The best shape of cluster for the Hubbard model on the maple-leaf lattice at n = 1

Spin-½ electrons move on an infinite two-dimensional lattice with sites A, B, C, D, E and F in each cell. Each cell's bonds, with the far end's cell offset in brackets, are of three types:
  α: A–B, A–F, B–C, C–D, D–E, E–F
  β: A–D(1,0), B–E(0,1), F–C(1,−1)
  γ: A–E(1,0), B–D(1,0), B–F(0,1), C–E(0,1), A–C(1,−1), F–D(1,−1)
Each site has five bonds.

  H = −Σ_bonds t T_ij + Σ_sites U d_i,

with T_ij = Σ_σ (c†_iσ c_jσ + h.c.), n_i = n_i↑ + n_i↓ and d_i = n_i↑ n_i↓. Here t = 1 and U = 6. There is n = 1 electron per site, and e is the ground-state energy per site.

Which of these clusters of six sites gives the highest lower bound on e? Sites are named by position, so B10 is site B of cell (1,0).
  (a) A00 B00 A01 F01 C11 D11
  (b) A00 A01 B01 F01 E02 D10
  (c) A01 B01 E11 F11 C20 E21
  (d) A01 B01 F01 A02 F02 C10
  (e) A01 B01 C01 D01 C10 D11
  (f) A00 B00 C00 E01 C10 D10
  (g) A00 B00 C00 E01 F01 D10
  (h) A01 B01 F02 C10 D11 E11
  (i) A00 B00 E01 F01 C10 D10

Bounds are rounded outwards (lower ones down, upper ones up). Gaps come from the printed numbers.

Averaging a ground state over the lattice's symmetries keeps its energy and gives equivalent terms equal means. All sites are equivalent. So if a cluster operator h has the same total coefficient, for each type of term, as one cell of H − μ Σ n_i, then 6e − 6μ = ⟨h⟩, which is at least the lowest level λ of h over all sectors of particle number and Sᶻ. Each bound has its own best μ, and a cluster's means refer to a mixture of the lowest states of h with the right density. A cell has six α bonds, three β bonds and six γ bonds, so with the sites numbered as listed, equal weights are:
cluster | bonds | shape | weight of a bond (α, β, γ) | of a site
(a) | α 12 34 56, β 36, γ 24 | path | 2, 3, 6 | 1
(b) | α 23 24, β 16 35, γ 46 | path | 3, 3/2, 6 | 1
(c) | α 12 34, β 45, γ 13 56 | path | 3, 3, 3 | 1
(d) | α 12 13 45, β 36, γ 16 25 | triangle, three dangling sites | 2, 3, 3 | 1
(e) | α 12 23 34, β 16, γ 15 26 | triangle, three dangling sites | 2, 3, 3 | 1
(f) | α 12 23 56, β 16 24, γ 26 34 | two triangles, one dangling site | 2, 3/2, 3 | 1
(g) | α 12 23 45, β 16 24, γ 25 26 34 56 | four triangles | 2, 3/2, 3/2 | 1
(h) | α 12 56, β 15, γ 14 16 23 25 35 46 | four triangles | 3, 3, 1 | 1
(i) | α 12 34 56, β 16 23 45, γ 24 26 46 | four triangles | 2, 1, 2 | 1

Upper bounds come from trial states. Uncorrelated sites, filled at random so as to minimize just the on-site terms, have energy 0. A Hartree–Fock state in a doubled cell (local spins up to 0.42, hardly any net spin, densities that differ by up to 0.05 on equivalent sites) gives e ≤ −0.5760. Separate strips holding 13/15 of the bonds, in matrix-product states of bond dimension 120, give e ≤ −0.5882. A gap is the distance from a lower bound to −0.5882, relative to the energy 0.5882 gained over the uncorrelated sites.

Each bound is at its best μ. N lists the particle numbers in one optimal mixture, with uncertified probabilities.
cluster | equal weights | optimized weights | gap | N | seconds
(a) | −2.4494 | −2.1913 | 273% | 5 (0.01), 6 (0.98), 7 (0.01) | 0.6
(b) | −2.4407 | −2.1008 | 257% | 5 (0.05), 6 (0.90), 7 (0.05) | 0.7
(c) | −2.2732 | −2.0926 | 256% | 6 | 0.6
(d) | −1.8808 | −1.4827 | 152% | 5 (0.08), 6 (0.84), 7 (0.08) | 1
(e) | −1.9418 | −1.4787 | 151% | 5 (0.11), 6 (0.78), 7 (0.11) | 1
(f) | −1.7468 | −1.4373 | 144% | 6 | 1
(g) | −1.2732 | −1.0728 | 82% | 6 | 1
(h) | −1.5406 | −1.2027 | 104% | 6 | 0.5
(i) | −1.3709 | −1.3437 | 128% | 6 | 0.2

Cluster (g) is best either way. Here a cluster with more bonds always gives the better optimized bound. Reweighting helps (e) most, by 0.4631.

The weights of (a), at μ = 3, round to
  h = −1.93 T_12 − 3.58 T_34 − 0.49 T_56 − 3 T_36 − 6 T_24 + 0.78 d_1 + 10.53 d_2 + 8.22 d_3 + 12.89 d_4 − 0.3 d_5 + 3.88 d_6 − 0.39 n_1 − 5.27 n_2 − 4.11 n_3 − 6.44 n_4 + 0.15 n_5 − 1.94 n_6.
With 0, 1, 2, … electrons the lowest levels are about 0.00, −12.93, −22.48, −27.44, −30.77, −31.147, −31.147, −31.147, −30.77, −27.44, −22.48, −12.93, 0.00. The proved minimum gives e ≥ [−31.1475 + 3 × 6]/6 ≥ −2.1913.

The weights of (h), at μ = 2.69, round to
  h = −6(T_12 + T_56)/2 − 3 T_15 − 0.52(T_14 + T_35)/2 − 5.02(T_16 + T_25)/2 − 0.46(T_23 + T_46)/2 + 26.96(d_1 + d_5)/2 + 8.94(d_2 + d_6)/2 + 0.1(d_3 + d_4)/2 − 13.08(n_1 + n_5)/2 − 2.99(n_2 + n_6)/2 − 0.07(n_3 + n_4)/2.
The levels are about 0.00, −12.35, −22.01, −23.16, −23.30, −23.354, −23.357, −23.344, −23.315, −20.70, −15.25, −6.26, 3.72. The proved minimum gives e ≥ [−23.3566 + 2.69 × 6]/6 ≥ −1.2028. A separate certificate, not shown, has less rounded coefficients, and its own minimum over all particle numbers gives −1.2027.

For (g), at μ = 3.44, h is the sum over rows of the coefficient times the average of the operators.
operators | equal share | mean at equal shares (uncertified) | optimized coefficient, rounded
T_ij on α bonds, total −6:
  T_12 | 1/3 | 1.12 | −1.92
  T_23 | 1/3 | 1.18 | −2.79
  T_45 | 1/3 | 1.29 | −1.29
T_ij on β bonds, total −3:
  T_16 | 1/2 | 0.94 | −0.28
  T_24 | 1/2 | 0.47 | −2.72
T_ij on γ bonds, total −6:
  T_25 | 1/4 | 0.15 | −2.78
  T_26 | 1/4 | 0.40 | −1.73
  T_34 | 1/4 | 0.68 | −1.15
  T_56 | 1/4 | 0.94 | −0.34
d_i, total 36:
  d_1 | 1/6 | 0.13 | 2.18
  d_2 | 1/6 | 0.14 | 18.15
  d_3 | 1/6 | 0.14 | 4.1
  d_4 | 1/6 | 0.13 | 5.48
  d_5 | 1/6 | 0.16 | 4.24
  d_6 | 1/6 | 0.12 | 1.85
n_i, total −20.64:
  n_1 | 1/6 | 0.99 | −1.04
  n_2 | 1/6 | 0.95 | −10.16
  n_3 | 1/6 | 1.04 | −2.2
  n_4 | 1/6 | 0.98 | −3.65
  n_5 | 1/6 | 1.04 | −2.56
  n_6 | 1/6 | 0.99 | −1.03
The levels are about 0.00, −13.34, −21.59, −23.64, −25.59, −26.91, −27.077, −26.81, −25.73, −23.98, −20.79, −16.07, −5.28. The proved minimum gives e ≥ [−27.0772 + 3.44 × 6]/6 ≥ −1.0729. A separate certificate with less rounded coefficients gives −1.0728. Equal weights let ⟨T_56⟩ exceed ⟨T_25⟩ by 0.79, and the optimum brings both to about 0.68.

The gap 0.4846 of (g) splits among the terms of H by the difference of their uncertified means:
term | coefficient per site | mean in the bound | in the best trial state | part of the gap
T_ij on α bonds | −1 | 0.8914 | 0.4871 | 0.4043
T_ij on β bonds | −0.5 | 0.6877 | 0.3889 | 0.1494
T_ij on γ bonds | −1 | 0.6847 | 0.4017 | 0.2830
d_i | 6 | 0.1412 | 0.0825 | −0.3522
These approximate parts add up to 0.4845.

Two shapes can share H, each adding its own λ. Pairing (g) with (h) gives −1.0714, and pairing it with (a), (b), (c), (d), (e), (f) or (i) gains nothing at this precision.

Result: −1.0714 ≤ e ≤ −0.5882, a gap of 82%. The lower bound comes from pairing (g) with (h), by a separate certificate that is not shown. The best mean-field energy found, −0.5760, is too high by 0.0122 to 0.4954.

With U set to zero, the optimized bounds become (a) −3.4306, (b) −3.3464, (c) −3.3453, (d) −2.6247, (e) −2.6247, (f) −2.6226, (g) −2.2361, (h) −2.2361 and (i) −2.5026, so now (g) and (h) tie for best.